Boundary terms in a cluster bound for the Kondo lattice model on the tetragonal lattice at n = 1

Spin-½ electrons move on an infinite three-dimensional lattice. Each site i also has a localized spin ½, labelled i′. The bond vectors, in the lattice basis, are of two types:
  α (in the layers): (1,0,0), (0,1,0), with t = 1
  β (between layers): (0,0,1), with t = 0.5
Each site has six bonds.

  H = −Σ_bonds t T_ij + Σ_sites J_K S_i·S_i′,

with T_ij = Σ_σ (c†_iσ c_jσ + h.c.) and S_i the spin at i. Here J_K = 0.5. There is n = 1 electron per site, and e is the ground-state energy per site.

Take the cluster 000 001 010 100, with sites numbered 1 to 4 in that order. Sites are named by position, so 100 is the site at (1,0,0). Which equalities between the means of equivalent operators raise its lower bound on e most, starting from equal weights?

Bounds are rounded outwards (lower ones down, upper ones up). Gaps and percentages come from the printed numbers.

Averaging a ground state over the lattice's symmetries keeps its energy and gives equivalent terms equal means. So if a cluster operator h has the same total coefficient, for each type of term, as one cell of H, then e = ⟨h⟩, which is at least the lowest level λ of h over all sectors of particle number and Sᶻ. Particle–hole symmetry makes a chemical potential unnecessary. A cluster's means refer to the lowest state of h, or to a mixture if there are several. The cluster has the bonds α 13 14, β 12. Equal weights give
  h = −(T_13 + T_14) − 0.5 T_12 + 0.125(S_1·S_1′ + S_2·S_2′ + S_3·S_3′ + S_4·S_4′),
and e ≥ −3.1527. The largest sector has 346 states. Some of the means that should agree are (uncertified)
  S_1·S_1′ −0.014, S_2·S_2′ −0.658, S_3·S_3′ −0.291.

Upper bounds come from trial states. Uncorrelated sites, filled at random so as to minimize just the on-site terms, have energy −0.375. A Fermi sea among frozen local spins (hardly any net spin) gives e ≤ −1.7433. Separate rods holding 1/2 of the bonds, in matrix-product states of bond dimension 50, give e ≤ −1.4481. A gap is the distance from a lower bound to −1.7433, relative to the energy −0.375 + 1.7433 = 1.3683 gained over the uncorrelated sites.

If operators F and G are equivalent in the lattice, a multiple of F − G may be added to h, and the best one forces ⟨F⟩ = ⟨G⟩. Below, operators are averaged over the permutations generated by (3 4). We write q_i = n_i − 1 and S_ij = ½ c†_i σ c_j + h.c. (σ being the Pauli matrices). For the five types of operator whose means disagree most, among simple ones on up to three orbitals, imposing just the most violated relation gives
  S_1·S_1′ − S_2·S_2′, with mean 0.644: e ≥ −3.0896;
  q_1² − q_2², with mean 0.389: e ≥ −3.1140;
  q_2² S_1·S_1′ − q_1² S_2·S_2′, with mean 0.331: e ≥ −3.0909;
  S_2′·S_23 − S_3′·S_23, with mean 0.204: e ≥ −3.1486;
  q_2² S_3·S_3′ − q_3² S_2·S_2′, with mean 0.203: e ≥ −3.1210.
Each step below makes such trials and keeps the best, reoptimizing all coefficients. An arrow is a translation, and ~ another symmetry.
step | F | G | their sites | ⟨F⟩, ⟨G⟩ before | both after | lower bound | its rise as a share of the starting gap
1 | S_1·S_1′ | S_2·S_2′ | 000 → 001 | −0.014, −0.658 | −0.017 | −3.0896 | 4.5%
2 | S_2·S_2′ | S_3·S_3′ | 001 → 010 | −0.017, −0.360 | −0.036 | −3.0086 | 5.7%
3 | q_3² | q_2² | 010 → 001 | 0.511, 0.441 | 0.498 | −3.0086 | 0%
4 | S_1·S_2′ | S_1′·S_2 | 000 001 ~ 000 001 | 0.003, −0.018 | 0.003 | −3.0086 | 0%

At step 2 the largest mismatch, 0.606 between S_3′·S_23 and S_2′·S_23, would have gained 0.0196, against 0.0810 for the one kept. Steps 3 and 4 bring in operators that h did not contain. Rounded to three decimals, which removes steps 3 and 4, the final certificate adds to h
  0.375(S_1·S_1′ − S_2·S_2′) + 0.25(S_2·S_2′ − S_3·S_3′).
With 0, 1, 2, … electrons the lowest levels are about 0.00, −1.70, −3.009, −3.009, −3.009, −3.009, −3.009, −1.70, 0.00. The proved minimum gives e ≥ −3.0086.

Optimizing the weights of H's terms imposes 2 relations and gives −3.0086. Whole families (on any orbitals, primed or not), with X_ij = Σ_σ (c†_iσ c_jσ + h.c.)(n_i,−σ − ½), add to that:
family | more relations | lower bound | share of that gap closed
+ the families on up to two orbitals together | 6 | −3.0086 | 0%
+ the families on up to three orbitals together | 16 | −3.0085 | 0.01%
The families q_i², S_i·S_j, X_ij, S_k·S_ij and q_k² S_i·S_j, with 16 relations in all, gain next to nothing alone and have no row. The last row took 0.4 s from a warm start, and the four chosen relations reach 99.9% of its gain over their starting point.

The gap 1.2652 of the best bound splits among the terms of H by the difference of their uncertified means:
term | coefficient per site | mean in the bound | in the best trial state | part of the gap
S_i·S_i′ | 0.5 | −0.035 | −0.041 | −0.003
T_ij on α bonds | −2 | 1.329 | 0.762 | 1.134
T_ij on β bonds | −0.5 | 0.665 | 0.398 | 0.134

Result: −3.0085 ≤ e ≤ −1.7433, a gap of 92%. The lower bound comes from adding the families on up to three orbitals together, by a separate certificate that is not shown.